Mean-field theory and entanglement in the transverse-field Ising model on an open chain of six sites

Each site has a spin ½ with Pauli matrices X, Y, Z, and a string is a product of these. Is the lowest energy of a product of single-site states also a lower bound on the lowest eigenvalue E₀?
  (a) H = −3Z₁Z₂ + 2Z₂Z₃ − Z₃Z₄ + 2Z₄Z₅ − 3Z₅Z₆ − 2X₁ − 2X₂ − 5X₃ − 5X₄ − 2X₅ − 2X₆
  (b) H = −Z₁Z₂ − Z₂Z₃ − Z₃Z₄ − Z₄Z₅ − Z₅Z₆ − 2X₁ − 2X₂ − 2X₃ − 2X₄ − 2X₅ − 2X₆

Bounds are rounded outwards (lower ones down, upper ones up). Percentages come from the rounded numbers as printed.

(a) Such a product, with Bloch vectors (xᵢ, yᵢ, zᵢ), has the energy E = −3z₁z₂ + 2z₂z₃ − z₃z₄ + 2z₄z₅ − 3z₅z₆ − 2x₁ − 2x₂ − 5x₃ − 5x₄ − 2x₅ − 2x₆. Each vector has length at most 1, so with one Lagrange multiplier for each site,
  L = 4(x₁² + z₁²) + 4(x₂² + z₂²) + 6(x₃² + z₃²) + 6(x₄² + z₄²) + 4(x₅² + z₅²) + 4(x₆² + z₆²) ≤ 28,
and completing the squares gives
  2E + L + 37/3 = (2x₁ − 1)² + (2x₂ − 1)² + (2x₅ − 1)² + (2x₆ − 1)² + (1/4)(4z₁ − 3z₂)² + (1/4)(−3z₅ + 4z₆)² + (1/6)(6x₃ − 5)² + (1/6)(6x₄ − 5)² + (1/28)(7z₂ + 8z₃)² + (1/28)(8z₄ + 7z₅)² + (1/182)(26z₃ − 7z₄)² + (627/182)z₄².
So every product of single-site states, and every mixture of them, has E ≥ −(28 + 37/3)/2 = −121/6 ≥ −20.1667.

Now allow entanglement, and start from the state with X₁ = X₂ = X₃ = X₄ = X₅ = X₆ = 1. With c = cos θ and s = sin θ, U = exp(iθG/2) has U†PU = cP + i·sPG if P anticommutes with G. Apply U in turn for
  G = Y₅Z₆, c₁ = 4/5, s₁ = 3/5
  G = Z₁Y₂, c₂ = 4/5, s₂ = 3/5
  G = Y₄Z₅, c₃ = 24/25, s₃ = −7/25
  G = Z₂Y₃, c₄ = 24/25, s₄ = −7/25
Only products of the fixed strings have nonzero means in the starting state, so ⟨Z₁Z₂⟩ = s₂ = 3/5, ⟨Z₂Z₃⟩ = s₄ = −7/25, ⟨Z₃Z₄⟩ = 0, ⟨Z₄Z₅⟩ = s₃ = −7/25, ⟨Z₅Z₆⟩ = s₁ = 3/5, ⟨X₁⟩ = c₂ = 4/5, ⟨X₂⟩ = c₂c₄ = 96/125, ⟨X₃⟩ = c₄ = 24/25, ⟨X₄⟩ = c₃ = 24/25, ⟨X₅⟩ = c₁c₃ = 96/125, ⟨X₆⟩ = c₁ = 4/5. This gives ⟨H⟩ = −3·(3/5) + 2·(−7/25) + 2·(−7/25) − 3·(3/5) − 2·(4/5) − 2·(96/125) − 5·(24/25) − 5·(24/25) − 2·(96/125) − 2·(4/5) = −20.592. That is 2.1% deeper than the bound on products. So mean-field theory gives no lower bound, and every ground state is entangled.

On any set of mutually anticommuting strings P, Σ⟨P⟩² ≤ 1, because the operator Σ⟨P⟩P has the mean Σ⟨P⟩² and squares to that same number. These inequalities can be added with weights. The weighted sets
  2 × {Z₁Z₂, X₁}
  2 × {Z₁Z₂, X₂}
  4 × {Z₂Z₃, X₃}
  1 × {Z₃Z₄, X₃}
  1 × {Z₃Z₄, X₄}
  4 × {Z₄Z₅, X₄}
  2 × {Z₅Z₆, X₅}
  2 × {Z₅Z₆, X₆}
add up to 4⟨Z₁Z₂⟩² + 4⟨Z₂Z₃⟩² + 2⟨Z₃Z₄⟩² + 4⟨Z₄Z₅⟩² + 4⟨Z₅Z₆⟩² + 2⟨X₁⟩² + 2⟨X₂⟩² + 5⟨X₃⟩² + 5⟨X₄⟩² + 2⟨X₅⟩² + 2⟨X₆⟩² ≤ 18. By Cauchy–Schwarz, with each squared coupling divided by its coefficient in that sum,
  ⟨H⟩² ≤ 18·(9/4 + 4/4 + 1/2 + 4/4 + 9/4 + 4/2 + 4/2 + 25/5 + 25/5 + 4/2 + 4/2) = 450,
so all states have ⟨H⟩ ≥ −15√2 ≥ −21.2133.

Hence −21.2133 ≤ E₀ ≤ −20.592, a gap of 3.0% of the trial energy's depth below the spectrum's mean (at 0). Numerically (uncertified) E₀ ≈ −20.6655, so the lower bound has 88% of the slack.

(b) Here E = −z₁z₂ − z₂z₃ − z₃z₄ − z₄z₅ − z₅z₆ − 2x₁ − 2x₂ − 2x₃ − 2x₄ − 2x₅ − 2x₆. With
  L = 2(x₁² + z₁²) + 2(x₂² + z₂²) + 2(x₃² + z₃²) + 2(x₄² + z₄²) + 2(x₅² + z₅²) + 2(x₆² + z₆²) ≤ 12,
we have
  2E + L + 12 = 2(x₁ − 1)² + 2(x₂ − 1)² + 2(x₃ − 1)² + 2(x₄ − 1)² + 2(x₅ − 1)² + 2(x₆ − 1)² + (1/2)(2z₁ − z₂)² + (1/2)(−z₅ + 2z₆)² + (1/6)(3z₂ − 2z₃)² + (1/6)(−2z₄ + 3z₅)² + (1/12)(4z₃ − 3z₄)² + (7/12)z₄².
So every product of single-site states has E ≥ −(12 + 12)/2 = −12.

Now allow entanglement, and take these blocks side by side (unnormalized, with Z = 1 on ↑):
  5|↑↑↑⟩ + 4|↑↑↓⟩ + 3|↑↓↑⟩ + 4|↑↓↓⟩ + 4|↓↑↑⟩ + 3|↓↑↓⟩ + 4|↓↓↑⟩ + 5|↓↓↓⟩ on sites 1, 2 and 3, with ⟨X₁⟩ = ⟨X₃⟩ = 32/33, ⟨X₂⟩ = 31/33, ⟨Z₃⟩ = 0, ⟨Z₁Z₂⟩ = ⟨Z₂Z₃⟩ = 8/33
  5|↑↑↑⟩ + 4|↑↑↓⟩ + 3|↑↓↑⟩ + 4|↑↓↓⟩ + 4|↓↑↑⟩ + 3|↓↑↓⟩ + 4|↓↓↑⟩ + 5|↓↓↓⟩ on sites 4, 5 and 6, with ⟨X₄⟩ = ⟨X₆⟩ = 32/33, ⟨Z₄⟩ = 0, ⟨X₅⟩ = 31/33, ⟨Z₄Z₅⟩ = ⟨Z₅Z₆⟩ = 8/33
A term's mean is the product of its parts' means in the blocks. This gives ⟨H⟩ = −8/33 − 8/33 − 8/33 − 8/33 − 2·(32/33) − 2·(31/33) − 2·(32/33) − 2·(32/33) − 2·(31/33) − 2·(32/33) = −412/33 ≤ −12.4848. That is 4.0% deeper than the bound on products, so the ground state is entangled.

The weighted sets
  4 × {Z₁Z₂, X₁}
  1 × {Z₁Z₂, X₂}
  3 × {Z₂Z₃, X₂}
  2 × {Z₂Z₃, X₃}
  2 × {Z₃Z₄, X₃}
  2 × {Z₃Z₄, X₄}
  2 × {Z₄Z₅, X₄}
  3 × {Z₄Z₅, X₅}
  1 × {Z₅Z₆, X₅}
  4 × {Z₅Z₆, X₆}
add up to 5⟨Z₁Z₂⟩² + 5⟨Z₂Z₃⟩² + 4⟨Z₃Z₄⟩² + 5⟨Z₄Z₅⟩² + 5⟨Z₅Z₆⟩² + 4⟨X₁⟩² + 4⟨X₂⟩² + 4⟨X₃⟩² + 4⟨X₄⟩² + 4⟨X₅⟩² + 4⟨X₆⟩² ≤ 24. By Cauchy–Schwarz,
  ⟨H⟩² ≤ 24·(1/5 + 1/5 + 1/4 + 1/5 + 1/5 + 4/4 + 4/4 + 4/4 + 4/4 + 4/4 + 4/4) = 846/5,
so all states have ⟨H⟩ ≥ −13.0077.

Hence −13.0077 ≤ E₀ ≤ −12.4848, a gap of 4.2% of the trial energy's depth below the spectrum's mean (at 0). Numerically E₀ ≈ −12.6310, so the lower bound has 72% of the slack.